Lowest level of a polyomino of 19 squares with free and attractive walls

· A · B C D
E F G H I J
K L M · · ·
N O P Q · ·
R S · · · ·

In the union of these 19 unit squares, a particle has the energy ∫|∇ψ|² + ∮αψ², so that ∂ψ/∂n + αψ = 0 on the boundary. Here α = −1.5 along the right of A and the top of BCD; and α = 0 (free, or Neumann) on every other wall. Bound the lowest eigenvalue λ, in the continuum. Also bound s = ∫ψ² over the walls with α = −1.5, for the normalized ground state.

Bounds are rounded outwards (lower ones down, upper ones up). Gaps and the bounds on s come from the printed numbers.

A constant ψ gives λ ≤ (−1.5×4)/19 = −6/19. Along a straight run of squares, the energy per unit probability is at least the lowest level of an interval with the same length and end coefficients.

direction | runs | length | α at the ends | level ≥
along x | A | 1 | −1.5, 0 | −2.6303
along x | BCD, KLM | 3 | 0, 0 | 0
along x | EFGHIJ | 6 | 0, 0 | 0
along x | NOPQ | 4 | 0, 0 | 0
along x | RS | 2 | 0, 0 | 0
along y | AFLOS | 5 | 0, 0 | 0
along y | BH, CI, DJ | 2 | −1.5, 0 | −2.2718
along y | EKNR | 4 | 0, 0 | 0
along y | GMP | 3 | 0, 0 | 0
along y | Q | 1 | 0, 0 | 0

No square's two runs are cheaper than A's, so slicing gives λ ≥ −2.6303.

From above, try a piecewise bilinear ψ with these corner values:

 ·  0  0 13 13 14 14
 0  0  0  2  3  3  3
 0  0  0  0  1  1  1
 0  0  0  0  0  ·  ·
 0  0  0  0  0  ·  ·
 0  0  0  ·  ·  ·  ·

Summed over A to S, ∫|∇ψ|² = (0 + 664 + 664 + 726 + 0 + 0 + 16 + 30 + 24 + 24 + 0 + 0 + 0 + 0 + 0 + 0 + 0 + 0 + 0)/6 = 358 and ∫ψ² = (0 + 2494 + 2782 + 2964 + 0 + 0 + 16 + 96 + 156 + 156 + 0 + 0 + 0 + 0 + 0 + 0 + 0 + 0 + 0)/36 = 722/3. The integral of ψ² is 1642/3 where α = −1.5. So λ ≤ −1389/722 ≤ −1.923.

Hersch's method gives each shared edge its own number p, and adds p∫ψ² over that edge to the energy on one side and −p∫ψ² on the other, which changes nothing in total. Each square then separates into intervals with these Robin coefficients at their ends (α at walls), and λ is at least the lowest square's level. The table gives each interval's two coefficients and its ground state, with rounded constants and coordinates measured within the square, and adds up the exact levels, each rounded down.

square | x ends: ground state | y ends: ground state | level ≥
A | (0, −1.5): cosh(1.62x) | (0.432, 0): cos(0.614(1−y)) | −2.6303 + 0.3763 = −2.2540
B | (0, −0.035): cosh(0.188x) | (1.71, −1.5): sinh(1.49y + 1.3) | −0.0355 − 2.2187 = −2.2542
C | (0.035, −0.018): cos(0.128x − 0.27) | (1.376, −1.5): cosh(1.51y + 1.5) | 0.0162 − 2.2702 = −2.2540
D | (0.018, 0): cos(0.134(1−x)) | (1.366, −1.5): cosh(1.51y + 1.5) | 0.0178 − 2.2719 = −2.2541
E | (0, −1.531): cosh(1.65x) | (0.553, 0): cos(0.682(1−y)) | −2.7179 + 0.4645 = −2.2534
F | (1.531, −1.46): sinh(1.46x + 1.8) | (0.522, −0.432): sinh(0.363y + 0.86) | −2.1200 − 0.1316 = −2.2516
G | (1.46, −1.818): cosh(1.83x + 1.1) | (1.803, 0): cos(1.05(1−y)) | −3.3436 + 1.0927 = −2.2509
H | (1.818, −0.065): sin(1.00x + 0.50) | (0, −1.71): cosh(1.81y) | 1.0044 − 3.2583 = −2.2539
I | (0.065, −0.019): cos(0.210x − 0.30) | (0, −1.376): cosh(1.52y) | 0.0440 − 2.2970 = −2.2530
J | (0.019, 0): cos(0.137(1−x)) | (0, −1.366): cosh(1.51y) | 0.0188 − 2.2712 = −2.2524
K | (0, −1.277): cosh(1.43x) | (0.751, −0.553): sinh(0.452y + 0.70) | −2.0496 − 0.2041 = −2.2537
L | (1.277, −1.531): cosh(1.54x + 1.2) | (1.454, −0.522): sin(0.363y + 0.24) | −2.3848 + 0.1317 = −2.2531
M | (1.531, 0): cos(0.995(1−x)) | (1.893, −1.803): sinh(1.80y + 1.8) | 0.9893 − 3.2420 = −2.2527
N | (0, −1.176): cosh(1.35x) | (1.069, −0.751): sinh(0.663y + 0.73) | −1.8136 − 0.4396 = −2.2532
O | (1.176, −0.623): sinh(0.390x + 0.34) | (1.531, −1.454): sinh(1.45y + 1.8) | −0.1520 − 2.1015 = −2.2535
P | (0.623, 1.359): cos(1.27x − 0.46) | (0, −1.893): cosh(1.97y) | 1.6208 − 3.8744 = −2.2536
Q | (−1.359, 0): cosh(1.50(1−x)) | (0, 0): 1 | −2.2533
R | (0, −0.553): cosh(0.820x) | (0, −1.069): cosh(1.26y) | −0.6716 − 1.5806 = −2.2522
S | (0.553, 0): cos(0.682(1−x)) | (0, −1.531): cosh(1.65y) | 0.4645 − 2.7179 = −2.2534

Hence λ ≥ −2.2542, set by B. Subdividing tightens this. Each row below uses the optimal p on its grid for the lower bound, and Rayleigh–Ritz with piecewise biquadratic functions for the upper one. Graded parts grow as 1:3:5:… from both ends.

parts per side | numbers p | functions | lower | upper | gap/(−upper) | time
1 | 25 | 103 | −2.2539 | −2.2351 | 0.84% | 7 ms
2 equal | 126 | 357 | −2.2519 | −2.2478 | 0.18% | 20 ms
4 graded | 556 | 1321 | −2.2503 | −2.2491 | 0.053% | 40 ms
8 graded | 2328 | 5073 | −2.24968 | −2.24943 | 0.011% | 0.2 s
16 graded | 9520 | 19873 | −2.249526 | −2.249464 | 0.0028% | 0.9 s

If α = −1.5 is changed to β, the old ground state shows that the new level is at most −2.249464 + (β + 1.5)s.

β | lower | upper | hence
−2.25 | −5.0584 | −5.0582 | s ≤ 3.75
−1.65 | −2.7195 | −2.7193 | s ≤ 3.14
−1.35 | −1.8265 | −1.8263 | s ≥ 2.81
−0.75 | −0.60189 | −0.60177 | s ≥ 2.19

The best biquadratic trial state has s = 2.98, with 100.0% along the top of BCD and <0.1% along the right of A.